Sharing out the kinetic energy in H₈⁷⁺ as a piece of the diamond lattice

Nuclei 1–8, each of charge 1, are fixed at (0,2,2), (1,1,1), (1,3,3), (2,0,2), (2,2,0), (3,1,3), (3,3,1) and (4,4,0), in units of 0.6/√3. An electron in ℝ³, at distances r₁, …, r₈ from them, has H = −½Δ − 1/r₁ − … − 1/r₈ in atomic units. How well do fragments of fewer than 8 nuclei bound its ground energy E from below?

Bounds are rounded outwards (lower ones down, upper ones up). Gaps, and the percentages of them closed, come from the printed bounds.

The point group Cs makes the sites within {1,4} and {3,6} equivalent. The distances are
site | to 1 | to 2 | to 3 | to 4 | to 5 | to 6 | to 7 | to 8
1 | 0 | 0.6 | 0.6 | 0.980 | 0.980 | 1.15 | 1.15 | 1.70
2 | 0.6 | 0 | 0.980 | 0.6 | 0.6 | 0.980 | 0.980 | 1.51
3 | 0.6 | 0.980 | 0 | 1.15 | 1.15 | 0.980 | 0.980 | 1.51
5 | 0.980 | 0.6 | 1.15 | 0.980 | 0 | 1.15 | 0.6 | 0.980
7 | 1.15 | 0.980 | 0.980 | 1.15 | 0.6 | 0.980 | 0 | 0.6
8 | 1.70 | 1.51 | 1.51 | 1.70 | 0.980 | 1.51 | 0.6 | 0

If H is an average of Hamiltonians with charges on fewer sites, E is at least the average of their ground energies, since H's ground state is a trial state for each of these fragments. If each fragment's weight is shared among its images under Cs, it's enough to match the total charges 2 on {1,4}, 1 on {2}, 2 on {3,6}, 1 on {5}, 1 on {7} and 1 on {8}. Single atoms do best with charge 8 each and the weights 1/4, 1/8, 1/4, 1/8, 1/8 and 1/8, which gives E ≥ −32. For more sites, a search with linear programs picks weights, and charges in steps of 0.5. Beyond pairs it skips some sets of sites, favouring the most spread out. Pairs are certified in spheroidal coordinates, larger fragments by Birman–Schwinger.

With nearest-neighbour pairs:
−½Δ − 4/r₁ − 4/r₃ (sites 0.6 apart) ≥ −16.22, weight 1/2
−½Δ − 4/r₂ − 4/r₅ (sites 0.6 apart) ≥ −16.22, weight 1/4
−½Δ − 4/r₇ − 4/r₈ (sites 0.6 apart) ≥ −16.22, weight 1/4
The charges add up: (1/2)(4) = 2 on {1,4}; (1/4)(4) = 1 on {2}; (1/2)(4) = 2 on {3,6}; (1/4)(4) = 1 on {5}; (1/4)(4) = 1 on {7}; (1/4)(4) = 1 on {8}. So E ≥ −(1/2)(16.22) − (1/4)(16.22) − (1/4)(16.22) ≥ −16.22.

With all pairs:
−½Δ − 4/r₁ − 4/r₆ (sites 1.15 apart) ≥ −12.00, weight 1/4
−½Δ − 4/r₁ − 4/r₇ (sites 1.15 apart) ≥ −12.00, weight 1/4
−½Δ − 4/r₂ − 4/r₈ (sites 1.51 apart) ≥ −10.84, weight 1/4
−½Δ − 4/r₃ − 4/r₅ (sites 1.15 apart) ≥ −12.00, weight 1/4
The charges add up: (1/4)(4) + (1/4)(4) = 2 on {1,4}; (1/4)(4) = 1 on {2}; (1/4)(4) + (1/4)(4) = 2 on {3,6}; (1/4)(4) = 1 on {5}; (1/4)(4) = 1 on {7}; (1/4)(4) = 1 on {8}. So E ≥ −(1/4)(12.00) − (1/4)(12.00) − (1/4)(10.84) − (1/4)(12.00) ≥ −11.71.

With triples:
−½Δ − 2.5/r₁ − 2.5/r₄ − 3/r₇ (sites 0.980, 1.15, 1.15 apart) ≥ −9.65, weight 271/1056
−½Δ − 2/r₁ − 2.5/r₅ − 2.5/r₆ (sites 0.980, 1.15, 1.15 apart) ≥ −8.09, weight 23/660
−½Δ − 2.5/r₁ − 3/r₅ − 3/r₆ ≥ −10.52, weight 201/880
−½Δ − 3/r₁ − 2.5/r₅ − 3/r₈ (sites 0.980, 1.70, 0.980 apart) ≥ −9.95, weight 67/2640
−½Δ − 2.5/r₂ − 2/r₃ − 2.5/r₇ (sites 0.980, 0.980, 0.980 apart) ≥ −8.68, weight 81/880
−½Δ − 2.5/r₂ − 2.5/r₃ − 3/r₈ (sites 0.980, 1.51, 1.51 apart) ≥ −8.54, weight 271/880
−½Δ − 2.5/r₃ − 3/r₅ − 2.5/r₆ (sites 1.15, 0.980, 1.15 apart) ≥ −9.65, weight 289/5280
The charges add up: (271/1056)(5) + (23/660)(2) + (201/880)(2.5) + (67/2640)(3) = 2 on {1,4}; (81/880)(2.5) + (271/880)(2.5) = 1 on {2}; (23/660)(2.5) + (201/880)(3) + (81/880)(2) + (271/880)(2.5) + (289/5280)(5) = 2 on {3,6}; (23/660)(2.5) + (201/880)(3) + (67/2640)(2.5) + (289/5280)(3) = 1 on {5}; (271/1056)(3) + (81/880)(2.5) = 1 on {7}; (67/2640)(3) + (271/880)(3) = 1 on {8}. So E ≥ −(271/1056)(9.65) − (23/660)(8.09) − (201/880)(10.52) − (67/2640)(9.95) − (81/880)(8.68) − (271/880)(8.54) − (289/5280)(9.65) ≥ −9.38.

With quadruples:
−½Δ − 2.5/r₁ − 2.5/r₄ − 2/r₅ − 2.5/r₈ (sites 0.980, 0.980, 1.70, 0.980, 1.70, 0.980 apart) ≥ −10.50, weight 32/825
−½Δ − 2.5/r₁ − 2.5/r₄ − 2.5/r₇ − 0.5/r₈ (sites 0.980, 1.15, 1.70, 1.15, 1.70, 0.6 apart) ≥ −9.26, weight 134/825
−½Δ − 2/r₁ − 2/r₅ − 2/r₆ − 0.5/r₈ (sites 0.980, 1.15, 1.70, 1.15, 0.980, 1.51 apart) ≥ −6.93, weight 1/165
−½Δ − 2.5/r₁ − 2/r₅ − 2.5/r₆ − 1.5/r₈ ≥ −9.23, weight 118/825
−½Δ − 2.5/r₁ − 2.5/r₅ − 2.5/r₆ − 1/r₈ ≥ −9.66, weight 206/825
−½Δ − 2.5/r₂ − 2/r₃ − 2/r₆ − 2/r₈ (sites 0.980, 0.980, 1.51, 0.980, 1.51, 1.51 apart) ≥ −9.28, weight 17/165
−½Δ − 2.5/r₂ − 2/r₃ − 2/r₇ − 0.5/r₈ (sites 0.980, 0.980, 1.51, 0.980, 1.51, 0.6 apart) ≥ −8.30, weight 49/165
The charges add up: (32/825)(5) + (134/825)(5) + (1/165)(2) + (118/825)(2.5) + (206/825)(2.5) = 2 on {1,4}; (17/165)(2.5) + (49/165)(2.5) = 1 on {2}; (1/165)(2) + (118/825)(2.5) + (206/825)(2.5) + (17/165)(4) + (49/165)(2) = 2 on {3,6}; (32/825)(2) + (1/165)(2) + (118/825)(2) + (206/825)(2.5) = 1 on {5}; (134/825)(2.5) + (49/165)(2) = 1 on {7}; (32/825)(2.5) + (134/825)(0.5) + (1/165)(0.5) + (118/825)(1.5) + (206/825)(1) + (17/165)(2) + (49/165)(0.5) = 1 on {8}. So E ≥ −(32/825)(10.50) − (134/825)(9.26) − (1/165)(6.93) − (118/825)(9.23) − (206/825)(9.66) − (17/165)(9.28) − (49/165)(8.30) ≥ −9.11.

All 8 nuclei together, with 9 Sturmian shells each, give −8.5943 ≤ E ≤ −8.5868 in 1.4 s. Gaps are measured from −8.5868.
fragments | site sets tried | lower | gap/(−E) | previous gap closed | added time
atoms | 6 | −32 | 273% | – | –
nearest-neighbour pairs | 5 | −16.22 | 89% | 67% | 80 ms
all pairs | 18 | −11.71 | 36% | 59% | 0.3 s
triples | 14 | −9.38 | 9.2% | 75% | 20 s
quadruples | 11 | −9.11 | 6.1% | 34% | 35 s

By weight, the chosen pairs are 1.24 apart, against 1.03 over all 28 pairs. Searching again without one pair and its equivalents takes −11.71 to −12.14 for {3,5}, −11.84 for {1,6}, −11.84 for {1,7} and −11.84 for {2,8}. The pair bound lets each fragment choose its own state, with these uncertified moments:
state | ⟨−½Δ⟩ | ⟨1/r⟩ at 1,4 | ⟨1/r⟩ at 2 | ⟨1/r⟩ at 3,6 | ⟨1/r⟩ at 5 | ⟨1/r⟩ at 7 | ⟨1/r⟩ at 8
{1,6}, charges 4, 4 | 7.00 | 2.37 | – | 2.37 | – | – | –
{1,7}, charges 4, 4 | 7.00 | 2.37 | – | – | – | 2.37 | –
{2,8}, charges 4, 4 | 7.35 | – | 2.27 | – | – | – | 2.27
{3,5}, charges 4, 4 | 7.00 | – | – | 2.37 | 2.37 | – | –
all 8 | 2.3 | 1.41 | 1.73 | 1.27 | 1.56 | 1.43 | 0.853
On average they pay 7.09 of kinetic energy for 18.8 of attraction, where the real state pays 2.3 for 10.9.

The nuclei repel by at least 30.26, so the −16.22 from nearest-neighbour pairs, unlike the atoms' bound, puts this geometry above −0.5, the energy of hydrogen and 7 distant bare nuclei.